Ground-state phase diagram of the 4-state Potts model on the ruby lattice

The infinite ruby lattice has sites (−1,−1), (2,−1), (1,1), (3,1), (−1,2), (1,3), repeated with periods (5,0) and (0,5), with metric R² = x² + xy + y². Each site has one of 4 colours s, and H = Σ J δ(sᵢ, sⱼ), counting each pair once, with couplings labelled by symmetry class.

class | R² | example | pairs per site
1 | 3 | (2,−1) to (1,1) | 1
2 | 4 | (1,1) to (3,1) | 1
4 | 9 | (−2,1) to (1,1) | 1

Bound the ground-state energy per site, E₀, for all real J₁, J₂ and J₄.

With spatial averages P = ⟨δ(sᵢ, sⱼ)⟩, the energy per site is E = J₁P₁ + J₂P₂ + J₄P₄. An inequality that holds in every state of a small cluster can be averaged over all the cluster's symmetry images. That makes it a linear constraint on these moments in any configuration, periodic or not. Below, a, b, c, … are the values on a cluster's sites, in order, and brackets give the classes of their pairs.

On the triangle a (−2,1), b (1,1), c (−1,2) [ac, bc in class 1; ab in 4], weights 1, 1, −1 give ⟨Σ N²⟩ = 3 − 4P₁ + 2P₄ ≥ 1, or L₁ = 1 − 2P₁ + P₄ ≥ 0. Here N is the total weight of the sites of one colour, and 4 integers with a given sum have the least Σ N² when as equal as possible.
On the 9-site cluster a (2,−1), b (4,−1), c (1,1), d (3,1), e (−1,2), f (4,2), g (1,3), k (−1,4), l (2,4), with [ab] for δ(a, b), add these lines, whose means follow the arrows:
  −2([ac] + [bd] + [ce] + [df] + [gk] + [gl]) → −12P₁
  −([cd] + [cg] + [dg]) − 2([ab] + [ek] + [fl]) → −9P₂
  4([ae] + [bf] + [kl]) → 12P₄
Over 4⁹ states the least sum is −13, so L₂ = 13 − 12P₁ − 9P₂ + 12P₄ ≥ 0.

These, with the obvious P₁ ≥ 0, P₂ ≥ 0, 1 − P₂ ≥ 0, P₄ ≥ 0 and 1 − P₄ ≥ 0, enclose a polytope with 10 vertices. As E is linear, its least value at a vertex bounds E₀ from below.

vertex | k with Lₖ = 0 | P₁ | P₂ | P₄ | E
I | 1 | 1 | 1 | 1 | J₁ + J₂ + J₄
II | 1 | 1/2 | 0 | 0 | J₁/2
III | – | 0 | 1 | 1 | J₂ + J₄
IV | – | 0 | 0 | 0 | 0
V | 1, 2 | 2/3 | 1 | 1/3 | (2J₁ + 3J₂ + J₄)/3
VI | 1 | 1 | 0 | 1 | J₁ + J₄
VII | 2 | 1/3 | 1 | 0 | (J₁ + 3J₂)/3
VIII | – | 0 | 0 | 1 | J₄
IX | – | 0 | 1 | 0 | J₂
X | 1, 2 | 1/2 | 7/9 | 0 | (9J₁ + 14J₂)/18

Periodic structures realize these:
I: colour 1 everywhere.
II: colour 1 at (3,1), (−1,2); colour 2 at (−1,−1), (1,3); otherwise colour 3, with periods (5,0), (0,5) (6-site cell).
III: colour 1 where x ≡ 2, 4 mod 5; otherwise colour 2 (6-site cell).
IV: colour 1 at (−1,2); colour 2 at (1,3); colour 3 at (2,−1), (3,1); otherwise colour 4, with periods (5,0), (0,5) (6-site cell).
V: colour 1 where y ≡ 1, 2, 3, 4 mod 10; otherwise colour 2 (12-site cell).
VI: colour 1 where x − y ≡ 0 mod 3; colour 2 for 2; otherwise colour 3 (18-site cell).
VII: colour 1 at (−1,−1), (1,1), (3,1), (4,2), (1,3), (2,4); colour 2 at (4,−3), (2,−1), (4,−1), (−2,1), (1,6), (1,8); otherwise colour 3, with periods (5,5), (−5,10) (18-site cell).
VIII: colour 1 where 4x − y ≡ 2, 14 mod 15; colour 2 for 8, 11; colour 3 for 3, 4, 6, 7; otherwise colour 4 (18-site cell).
IX: colour 1 at (−1,−3), (−3,−1), (−1,−1), (1,1), (3,1), (1,3); colour 2 at (6,−2), (4,2), (2,4), (4,4), (−2,6), (6,6); colour 3 at (4,−3), (2,−1), (4,−1), (−2,1), (6,1), (6,3); otherwise colour 4, with periods (10,0), (0,10) (24-site cell).

No structure was found for X, so the bounds do not meet everywhere. At J₁ = −2, J₂ = −1, J₄ = 2, for example, X and VII give −16/9 ≤ E₀ ≤ −5/3, a gap of 3.0% of the range of the realized vertices' energies, −5/3 to 2. A structure found away from the vertices narrows this gap. A realized vertex is a ground state wherever no adjacent vertex (in brackets) is lower, for example:
III: J₁ ≥ 0 (I), J₂ ≤ 0 (VIII), J₄ ≤ 0 (IX).
IV: J₁ ≥ 0 (II), J₄ ≥ 0 (VIII), J₂ ≥ 0 (IX).
V: J₁ + 2J₄ ≥ 0 (I), J₁ + J₄ ≤ 0 (VII), 3J₁ + 4J₂ + 6J₄ ≤ 0 (X).
VI: J₂ ≥ 0 (I), J₁ + 2J₄ ≤ 0 (II), J₁ ≤ 0 (VIII).
VII: J₁ + J₄ ≥ 0 (V), J₁ ≤ 0 (IX), 3J₁ ≥ 4J₂ (X).
VIII: J₂ ≥ 0 (III), J₄ ≤ 0 (IV), J₁ ≥ 0 (VI).
IX: J₄ ≥ 0 (III), J₂ ≤ 0 (IV), J₁ ≥ 0 (VII).

The last table starts from the box in which each moment has its own range, and admits the Lₖ by cluster size. It counts the region's vertices and those that a structure realizes. The searches whose results were kept took 0.1 s.

inequalities | vertices | realized | relative volume
none | 8 | 6 | 1.34
up to 3 sites | 8 | 7 | 1.003
up to 9 sites | 10 | 9 | 1.000